A ground-state bootstrap for a spin-½ chain with XIZ, ZXX, XX and Z terms

Each site n ∈ ℤ has a spin ½, with Pauli matrices Xₙ, Yₙ, Zₙ, and

H = Σₙ [−XₙZₙ₊₂ − ZₙXₙ₊₁Xₙ₊₂ − XₙXₙ₊₁ + 2 Zₙ].

Without a trial state, bound ⟨YₙYₙ₊₂⟩ and the energy per site, e, in every translation-invariant ground state.

Bounds are rounded outwards (lower ones down, upper ones up). Widths and percentages come from the printed bounds.

A ground state is stationary and no local operator A can lower its energy, so ⟨[H, A]⟩ = 0 and ⟨A†[H, A]⟩ ≥ 0. Here

[H, Xₙ] = 2i(2Yₙ − Xₙ₋₂Yₙ − YₙXₙ₊₁Xₙ₊₂),
[H, Yₙ] = 2i(−2Xₙ − Xₙ₋₁Zₙ − ZₙXₙ₊₁ + Xₙ₋₂Xₙ − ZₙZₙ₊₂ − Zₙ₋₂Xₙ₋₁Zₙ − Zₙ₋₁ZₙXₙ₊₁ + XₙXₙ₊₁Xₙ₊₂),
[H, Zₙ] = 2i(Xₙ₋₁Yₙ + YₙXₙ₊₁ + YₙZₙ₊₂ + Zₙ₋₂Xₙ₋₁Yₙ + Zₙ₋₁YₙXₙ₊₁).

A semidefinite program over locally translation-invariant density matrices on four spins gives only ⟨YₙYₙ₊₂⟩ ≥ −1. Each line adds one equation, or the real part of one inequality, rescaled and with its strings translated to the origin. It was picked for its gain and brevity, from up to 12 violated ones tried at that step. Its value at the previous optimum and the program's new bound follow. Any last steps that gained almost nothing are left out.
- A = 2X₁ − iY₁: ⟨4X₁ − 10Z₁ + 6X₁X₂ + 6X₁Z₃ + 7Z₁X₂X₃⟩ ≥ 8 (was 0.00), and now ⟨YₙYₙ₊₂⟩ ≥ −0.825.
- A = Y₁X₂: ⟨Z₁ + 2X₁X₂ − 2Y₁Y₂ + Z₁Z₂ − X₁X₃ + X₁Y₂Y₃ + X₁Z₂X₃ + Z₁X₂Z₃ − X₁X₃X₄ + Y₁Y₂X₃X₄ + Z₁X₂Z₃X₄⟩ = 0 (was −0.13), and now ⟨YₙYₙ₊₂⟩ ≥ −0.822.
- A = Z₁Y₂: ⟨3Z₁X₂ − X₁Y₂Y₃ − X₁Z₂X₃ − Y₁Y₂Z₃ + Z₁Z₂X₃ + Z₁Z₂Z₄ − Z₁X₂X₃X₄ − Z₁X₂Y₃Y₄⟩ = 0 (was −0.12), and now ⟨YₙYₙ₊₂⟩ ≥ −0.818.
- A = Y₁: ⟨2X₁ + X₁Z₂ + Z₁X₂ − X₁X₃ + Z₁Z₃ − X₁X₂X₃ + Z₁X₂Z₃ + Z₁Z₂X₃⟩ = 0 (was 0.09), and now ⟨YₙYₙ₊₂⟩ ≥ −0.815.

Starting afresh from ⟨YₙYₙ₊₂⟩ ≤ 1:
- A = 2X₁ − iY₁: ⟨4X₁ − 10Z₁ + 6X₁X₂ + 6X₁Z₃ + 7Z₁X₂X₃⟩ ≥ 8 (was 0.00), and now ⟨YₙYₙ₊₂⟩ ≤ 0.863.
- A = 2X₁ − iY₁ − X₁X₂: ⟨6X₁ − 14Z₁ + 6X₁X₂ + 8Z₁X₂ + 8X₁Z₃ − 4Z₁X₃ − 2X₁X₄ + 9Z₁X₂X₃ − 4X₁Z₃X₄⟩ ≥ 8 (was 6.55), and now ⟨YₙYₙ₊₂⟩ ≤ 0.836.
- A = Y₁Z₂: ⟨2X₁Z₂ + X₁Z₂Z₃ − Y₁Y₂X₃ + Z₁Z₂Z₃ − Y₁Y₂Z₄ − X₁X₃Z₄ + Z₁X₂Z₃Z₄⟩ = 0 (was −0.23), and now ⟨YₙYₙ₊₂⟩ ≤ 0.830.

Starting afresh from e ≤ 2.477:
- A = X₁X₂ − 2iY₁X₂: ⟨2X₁ − 10Z₁ + 6X₁X₂ − 4Z₁Z₂ + 7X₁Z₃ + 2X₁Z₂Z₃ + 9Z₁X₂X₃ + 2Z₁Z₂X₃X₄⟩ ≥ 4 (was −18.35), and now e ≤ 0.181.
- A = X₁ − iY₁: ⟨2X₁ − 4Z₁ + 4X₁X₂ + 3X₁Z₃ + 4Z₁X₂X₃⟩ ≥ 4 (was −0.69), and now e ≤ −0.082.
- A = 2X₁X₂ − iX₁Y₂: ⟨4X₁ − 20Z₁ + 6X₁X₂ − 8Z₁Z₂ + 11X₁Z₃ + 10Z₁X₂X₃ + 4X₁Z₃Z₄⟩ ≥ 8 (was −0.49), and now e ≤ −0.461.

The state may be averaged over complex conjugation and over the Pauli strings that commute with H, which settles many equations. With the remaining ones that fit the window (for single strings A within it), and the inequalities of all A on k adjacent spins, the bounds are as follows. Widths are those of e, relative to the estimate |e| ≈ 2.23134 from the trial state below.

spins | k | equations | ⟨YₙYₙ₊₂⟩ | e | width / |e| | time
3 | 1 | 1 | −0.937 to 0.988 | −2.269 to −0.824 | 65% | 0.08 s
4 | 2 | 5 | −0.509 to 0.496 | −2.240 to −0.947 | 58% | 0.2 s
5 | 3 | 22 | −0.034 to 0.085 | −2.23159 to −0.999 | 55% | 3 s
6 | 3 | 94 | −0.009 to 0.062 | −2.2314 to −0.999 | 55% | 44 s

A matrix-product state of bond dimension 32 has ⟨YₙYₙ₊₂⟩ = 0.0540 and proves e ≤ −2.23134. On five spins:

conditions | ⟨YₙYₙ₊₂⟩
equations only | −0.685 to 0.758
equations, k = 1 | −0.318 to 0.383
equations, k = 2 | −0.213 to 0.195
equations, k = 3 | −0.034 to 0.085
e ≤ −2.23134 only | 0.038 to 0.074
equations, k = 3, e ≤ −2.23134 | 0.0527 to 0.0549

The interval from commutators, of width 0.119, is 3.3 times wider than the one from the trial energy, of width 0.036. On five spins positivity alone gives e ≥ −2.23203, and commutators raise that to −2.23159, closing about 64% of its gap to −2.23134. Without a trial state, the best bounds are −0.009 ≤ ⟨YₙYₙ₊₂⟩ ≤ 0.062 and −2.2314 ≤ e ≤ −0.999. They come from the first table's row for six spins. The programs' certificates are not printed.